Ising model on the pyrochlore lattice: how to share the energy among clusters

The infinite pyrochlore lattice has sites (0,0,0), (1,1,0), (1,0,1), (0,1,1), repeated with periods (2,2,0), (2,0,2) and (0,2,2), with metric R² = x² + y² + z². Each site has a spin σ = ±1, and H = Σ J σᵢσⱼ − Σ h σᵢ, counting each pair once, with couplings labelled by symmetry class.

class | R² | example | pairs per site
1 | 2 | (0,0,0) to (1,1,0) | 3
2 | 6 | (0,0,0) to (2,−1,1) | 6
3 | 8 | (0,0,0) to (−2,2,0), no site at its midpoint | 3

Bound the ground-state energy per site, E₀, for (J₁, J₂, J₃, h) = (3, 1, 1, 23), (12, 3, 1, 7) and (3, 2, 2, 11).

With spatial averages M = ⟨σ⟩ and C = ⟨σᵢσⱼ⟩, the energy per site is E = 3J₁C₁ + 6J₂C₂ + 3J₃C₃ − hM. If a cluster's energy ε averages to E over its symmetry images, then E₀ ≥ min ε. Equal shares divide each coefficient by the number of such terms in the cluster. Optimized shares, from a linear program, move weight between terms that are congruent under the lattice's symmetries. Consistent marginals also allow differences of congruent products that are not in H, which average to zero too. Every bound is checked exactly on all states. The clusters need not be nested, and a site's letter also stands for its value.

sites | cluster | terms in M, C₁, C₂, C₃ | states up to symmetry
6 | a (1,1,0), b (2,2,0), c (1,0,1), d (3,2,1), e (2,0,2), f (3,1,2) | 6, 6, 6, 3 | 13
7 | a (0,0,0), b (1,1,0), c (2,2,0), d (1,0,1), e (0,1,1), f (2,0,2), g (0,2,2) | 7, 9, 6, 3 | 40
8 | a (2,1,−1), b (4,0,0), c (1,1,0), d (2,2,0), e (2,−1,1), f (1,0,1), g (4,1,1), k (2,0,2) | 8, 8, 8, 6 | 84
12 | a (1,1,0), b (2,2,0), c (1,0,1), d (0,1,1), e (3,2,1), f (2,3,1), g (2,0,2), k (3,1,2), l (0,2,2), m (1,3,2), o (2,1,3), p (1,2,3) | 12, 18, 24, 12 | 218
13 | a (2,0,−2), b (0,2,−2), c (0,−1,−1), d (−1,0,−1), e (2,−2,0), f (−1,−1,0), g (0,0,0), k (1,1,0), l (−2,2,0), m (1,0,1), o (0,1,1), p (0,−2,2), r (−2,0,2) | 13, 12, 18, 12 | 828

The 7-site cluster can be checked by hand. The table below lists its states up to symmetry, with their sums of the terms in M, C₁, C₂, C₃, and their energies.
For (3, 1, 1, 23), equal shares for (M, C₁, C₂, C₃) are (−23/7, 1, 1, 1), which gives ε₁ ≥ −83/7. Adding (2/7)(c + f + g) − (33/56)(b + d + e) + (51/56)a + (1/8)(bd + be + de) − (1/8)(ab + ad + ae), which averages to 0, gives ε₁′ ≥ −19/2.
For (12, 3, 1, 7), equal shares are (−1, 4, 3, 1), which gives ε₂ ≥ −28. Adding (3/4)(c + f + g) − (3/4)(b + d + e) − (7/4)(bc + df + eg) + (31/12)(bd + be + de) − (5/6)(ab + ad + ae), which averages to 0, gives ε₂′ ≥ −15.
For (3, 2, 2, 11), equal shares are (−11/7, 1, 2, 2), which gives ε₃ ≥ −74/7. Adding −(149/462)(c + f + g) − (31/154)(b + d + e) + (11/7)a + (35/66)(bc + df + eg) + (31/66)(bd + be + de) − (ab + ad + ae), which averages to 0, gives ε₃′ ≥ −72/11.

abcdefg | sums of its terms | 7ε₁ | 2ε₁′ | ε₂ | 3ε₂′ | 7ε₃ | 33ε₃′
+++++++ | 7, 9, 6, 3 | −35 | −10 | 50 | 150 | 112 | 528
++++++− | 5, 7, 2, −1 | −59 | −18 | 28 | 90 | 8 | 24
+++++−− | 3, 5, −2, −1 | −55 | −18 | 10 | 42 | −40 | −216
++++−++ | 5, 1, 2, 3 | −73 | −19 | 8 | 13 | 22 | 86
++++−+− | 3, 3, −2, −1 | −69 | −19 | 2 | −20 | −54 | −216
++++−−+ | 3, −1, 2, −1 | −69 | −19 | −2 | −11 | −26 | −154
++++−−− | 1, 1, −2, −1 | −37 | −11 | −4 | −32 | −46 | −192
+++−−++ | 3, −3, −2, 3 | −83 | −19 | −18 | −45 | −40 | −162
+++−−+− | 1, −1, −2, −1 | −51 | −11 | −12 | −42 | −60 | −200
+++−−−− | −1, 1, −2, −1 | 9 | 5 | −2 | −27 | −24 | 26
++−++−− | 1, 3, −6, 3 | −23 | −10 | −4 | 6 | −32 | −192
++−+−−+ | 1, −3, 2, −1 | −37 | −11 | −8 | −23 | −18 | −130
++−+−−− | −1, −1, −2, 3 | 23 | 5 | −6 | −32 | 18 | 96
++−−−++ | 1, −5, 2, −1 | −51 | −11 | −16 | −33 | −32 | −138
++−−−+− | −1, −3, 2, −1 | 9 | 5 | −6 | −18 | 4 | 88
++−−−−− | −3, −1, 2, 3 | 97 | 29 | 8 | 9 | 96 | 578
+−+−−++ | 1, −3, −6, 3 | −65 | −10 | −28 | −24 | −74 | −216
+−+−−+− | −1, −1, −2, −1 | −5 | 6 | −10 | 15 | −38 | 10
+−+−−−− | −3, 1, 2, −1 | 83 | 30 | 12 | 66 | 54 | 500
+−−−−−− | −5, 3, 6, 3 | 199 | 62 | 38 | 129 | 202 | 1254
−++++++ | 5, 3, 6, 3 | −31 | −11 | 28 | 99 | 92 | 528
−+++++− | 3, 1, 2, −1 | −55 | −19 | 6 | 39 | −12 | 24
−++++−− | 1, −1, −2, −1 | −51 | −19 | −12 | −9 | −60 | −216
−+++−++ | 3, −1, 2, 3 | −41 | −13 | 2 | 0 | 30 | 86
−+++−+− | 1, 1, −2, −1 | −37 | −13 | −4 | −33 | −46 | −216
−+++−−+ | 1, −3, 2, −1 | −37 | −13 | −8 | −24 | −18 | −154
−+++−−− | −1, −1, −2, −1 | −5 | −5 | −10 | −45 | −38 | −192
−++−−++ | 1, −1, −2, 3 | −23 | −6 | −8 | −20 | −4 | −162
−++−−+− | −1, 1, −2, −1 | 9 | 2 | −2 | −17 | −24 | −200
−++−−−− | −3, 3, −2, −1 | 69 | 18 | 8 | −2 | 12 | 26
−+−++−− | −1, −3, −6, 3 | −19 | −11 | −26 | −45 | −52 | −192
−+−+−−+ | −1, −5, 2, −1 | −5 | −5 | −14 | −36 | −10 | −130
−+−+−−− | −3, −3, −2, 3 | 55 | 11 | −12 | −45 | 26 | 96
−+−−−++ | −1, −3, 2, −1 | 9 | 2 | −6 | −8 | 4 | −138
−+−−−+− | −3, −1, 2, −1 | 69 | 18 | 4 | 7 | 40 | 88
−+−−−−− | −5, 1, 2, 3 | 157 | 42 | 18 | 34 | 132 | 578
−−+−−++ | −1, 3, −6, 3 | 23 | 10 | −2 | 39 | −10 | −216
−−+−−+− | −3, 5, −2, −1 | 83 | 26 | 16 | 78 | 26 | 10
−−+−−−− | −5, 7, 2, −1 | 171 | 50 | 38 | 129 | 118 | 500
−−−−−−− | −7, 9, 6, 3 | 287 | 82 | 64 | 192 | 266 | 1254

For (3, 1, 1, 23), take σ = −1 only at (0,0,0), (0,5,1), with periods (2,0,2), (0,2,2), (2,2,−4) (8-site cell). Its moments (M, C₁, C₂, C₃) are (1/2, 0, 1/6, 1/3), so E₀ ≤ −19/2. The table gives a lowest state of each cluster under equal shares, and its lower bounds. Gaps, in brackets, are relative to the ordering energy (a uniformly random configuration’s energy minus this one’s), 19/2. An entry “same” repeats the bound to its left.

sites | lowest state | equal | optimized | marginals
6 | +++−−+ | −29/3 (1.8%) | same | same
7 | +++−−++ | −83/7 (25%) | −19/2 | same
8 | +++−−+++ | −25/2 (32%) | −23/2 (21%) | −51/5 (7.4%)
12 | +++−−++−−+++ | −29/3 (1.8%) | same | same
13 | +++++−−−+++++ | −574/39 (55%) | −23/2 (21%) | same

So E₀ = −19/2. On 7 sites equal shares pick +++−−++, which, averaged over the cluster's symmetries, gives ⟨b⟩ = −1/3 but ⟨c⟩ = 1, although these are congruent. On 8 sites optimized shares still allow +++++−−+ (1/2) and +++−−+++ (1/2), which give ⟨abdk⟩ = 0 but ⟨aceg⟩ = −1/2.

For (12, 3, 1, 7), take σ = −1 only where z ≡ 0 mod 2 (4-site cell). Its moments are (0, −1/3, −1/3, 1), so E₀ ≤ −15. Gaps, in brackets, are relative to the ordering energy, 15.

sites | lowest state | equal | optimized | marginals
6 | +−−++− | −21 (40%) | same | same
7 | +−+−−++ | −28 (87%) | −15 | same
8 | +−+−+−+− | −24 (60%) | −19 (27%) | −1042/69 (0.68%)
12 | ++−−−−++++−− | −15 | same | same
13 | ++++−−−−−++++ | −268/13 (37%) | −19 (27%) | same

So E₀ = −15. On 7 sites equal shares pick +−+−−++, which gives ⟨bd⟩ = 1 but ⟨bc⟩ = −1. On 8 sites optimized shares still allow +++−−−−+ (2/3), +−−++−−+ (1/6) and −++−−++− (1/6), which give ⟨acde⟩ = −1/3 but ⟨abcd⟩ = 1/3.

For (3, 2, 2, 11), take σ = −1 only where z ≡ 0 mod 3 (12-site cell). Its moments are (1/3, 1/9, −1/3, 1/9), so E₀ ≤ −6. Gaps, in brackets, are relative to the ordering energy, 6.

sites | lowest state | equal | optimized | marginals
6 | +++−−− | −7 (17%) | same | same
7 | +−+−−++ | −74/7 (76%) | −72/11 (9.1%) | same
8 | +−−++−−+ | −14 (133%) | −9 (50%) | −62/7 (48%)
12 | +++−−++−−+++ | −26/3 (44%) | −25/4 (4.2%) | −91/15 (1.1%)
13 | ++++−−−−−++++ | −150/13 (92%) | −9 (50%) | same

So −91/15 ≤ E₀ ≤ −6.

The linear programs for the two largest clusters took 0.08 s on 12 sites and 0.2 s on 13 sites.